Delsarte–Yudin and Cohn–Woo three-point bounds for 19 particles on the sphere S¹⁰ with the Riesz repulsion 1/r⁸

N = 19 classical particles lie on the unit sphere in ℝ¹¹, and r is the chord between two. The energy E sums 1/r⁸ over all 171 pairs, and E₀ is its minimum.

Bounds are rounded outwards (lower ones down, upper ones up). The percentages that pairs and triples leave or close come from the printed bounds.

With t = x·y = 1 − r²/2, a pair has f(t) = 1/(2 − 2t)⁴. The zonal polynomials of S¹⁰ are P₁ = t, P₂ = (11t² − 1)/10, P₃ = (13t³ − 3t)/10, P₄ = (65t⁴ − 26t² + 1)/40, … By the addition theorem, each structure factor S_k = 1 + (2/19) Σ_pairs P_k(t) is a sum of squares. For h = Σ c_k P_k,
E = 180.5 c₀ − 9.5 h(1) + Σ_pairs (f − h) + 9.5 Σ_(k≥1) c_k S_k,
so E₀ ≥ 180.5 c₀ − 9.5 h(1) if h ≤ f and c₁, c₂, … ≥ 0.

Where should h touch f? The uniform moments are ⟨t^j⟩ = 0, 1/11, 0, … If S₁ to S_m vanished, a particle's 18 partners would have Σ t^j = 19⟨t^j⟩ − 1 = −1, 8/11, −1, … up to j = m. Rule m, the Gauss or Radau quadrature for these sums, puts w partners at each root t of a polynomial. As f's derivatives are nonnegative, its Hermite interpolant there is an h ≤ f. Each has c_k ≥ 0, and proves E₀ ≥ 9.5 Σ w f. The last column is the rule's own 1 + Σ w P_(m+1)(t), which no real configuration can make negative. All entries are calculated from the unrounded t and w.
m | polynomial | t (w) | f(t) | lower bound | S_(m+1)
1 | 18t + 1 | −1/18 (18) | 0.05034 | 8.60 | −0.74
2 | (t + 1)(187t + 3) | −1 (0.72), −0.016 (17.28) | 0.003906, 0.05865 | 9.652 | 0.36
At m = 3, 77t² + 110t + 3 has a root outside (−1, 1). Rule 2 has S₄ = 2.2, S₅ = 0.24, S₆ = 1.6, S₇ = 0.29, S₈ = 1.8, and nothing negative up to k = 14, so by duality those degrees add nothing.

For an explicit h of degree 2, round the nodes to −1, 0, 0 (doubled where h is tangent). Calculated unrounded and shown to 5 decimals, f's divided differences are
order 0: 0.00391, 0.0625, 0.0625
order 1: 0.05859, 0.25
order 2: 0.19141
h = 0.00391 + 0.05859(t + 1) + 0.19141(t + 1)t
= 0.0625 + 0.25t + 0.19141t²
= 0.0799 + 0.25 P₁ + 0.17401 P₂.
Here f − h = (t + 1)t² f⁽³⁾(ξ)/6 ≥ 0, h(1) = 0.50391 and E₀ ≥ 9.63.

Could real particles follow rule 2? Call its shells A, B. The polynomials ℓ_a = Σ ℓ_ak P_k that are 1 on shell a and 0 on the others are −0.0163 − 1.0163 P₁, 1.0163 + 1.0163 P₁. Sums of their products would be uniform averages, so a pair in shell c, at t, would carry 19 Σ ℓ_ak ℓ_bk P_k(t)/n_k − ℓ_a(1)δ_bc − ℓ_b(1)δ_ac triangles with the other sides a and b, where n_k = 1, 11 counts harmonics. The table uses the unrounded t and ℓ.
ab on c | Gram determinant | count
AA on A | −4 | 0.286
AB on A | −1.032 | −0.563
BB on A | −0.001 | 17.841
AA on B | −1.032 | −0.024
AB on B | −0.001 | 0.746
BB on B | 0.999 | 15.531
The count is negative for AB on A and AA on B. The count is positive, although a negative determinant forbids the triangle, for AA on A, BB on A and AB on B.

For three distinct particles x, y, z let u = x·y, v = x·z, p = y·z − uv and q = (1 − u²)(1 − v²). The zonal polynomials of the azimuths about x become Q₀ = 1, Q₁ = p, Q₂ = (10p² − q)/9, Q₃ = (4p³ − pq)/3, Q₄ = (56p⁴ − 24p²q + q²)/33, Q₅ = (224p⁵ − 140p³q + 15pq²)/99, … Averaged over triples, M_k[i, j] = 17⟨u^i v^j Q_k⟩ + ⟨u^(i+j) (1 − u²)^k⟩ is positive semidefinite, by the same addition theorem, and the Gram determinant requires q ≥ p². A semidefinite program adds this up to total degree D, and interval arithmetic verifies its bound.
D | moments | nearest shells t (w) with w > 0.06, uncertified | lower bound | seconds
4 | 10 | −1 (0.7), −0.33 (0.2), −0.01 (17.1) | 9.702 | 0.1
6 | 22 | −0.96 (0.8), −0.05 (4.3), 0.0001 (12.9) | 9.759 | 0.2
8 | 40 | −1 (0.1), −0.96 (0.7), −0.48 (0.2), −0.01 (17) | 9.8114 | 0.6
10 | 66 | −1 (0.4), −0.94 (0.4), −0.09 (2.3), 0.0001 (14.8) | 9.8345 | 1.5
12 | 101 | −1 (0.3), −0.96 (0.5), −0.19 (0.4), −0.04 (6.5), 0.01 (10.3) | 9.8358 | 4.6
14 | 146 | −1 (0.2), −0.97 (0.6), −0.1 (2.4), 0.001 (14.8) | 9.8364 | 8.6

The best of 1000 numerical descents has, numerically, 2 kinds of site (16 + 3). Its pairs lie at t = −0.985 (×8), −0.075 (×3), −0.046 (×48), 0.008 (×112), where f = 0.004027, 0.04677, 0.05214, 0.06443 (at the unrounded t). Its verified energy gives 9.8364 ≤ E₀ ≤ 9.8918. Pairs alone leave 2.4% of the upper bound. Triples close 20.9% of that at D = 4, 44.6% at D = 6, 66.5% at D = 8, 76.1% at D = 10, 76.6% at D = 12 and 76.9% at D = 14, leaving 0.56%.

At D = 8 the gain over pairs (uncertified) falls to 14% without M₁ and 24% without M₂. It stays above 95% without any one of q ≥ p², M₀, M₃ and M₄. At D = 14, S₁ to S₄ are 0.0093, 0.044, 0.35, 2.1 in the relaxed optimum and 0.0022, 0.11, 0.25, 2.2 in the trial. On the trial, the certificate's slack comes from M₂ (87%), M₁ (8%) and smaller terms (5%). No pair's slack can exceed the gap, so interval bounds on it show that a ground state has every r in [0.78, 0.88] or [1, 2].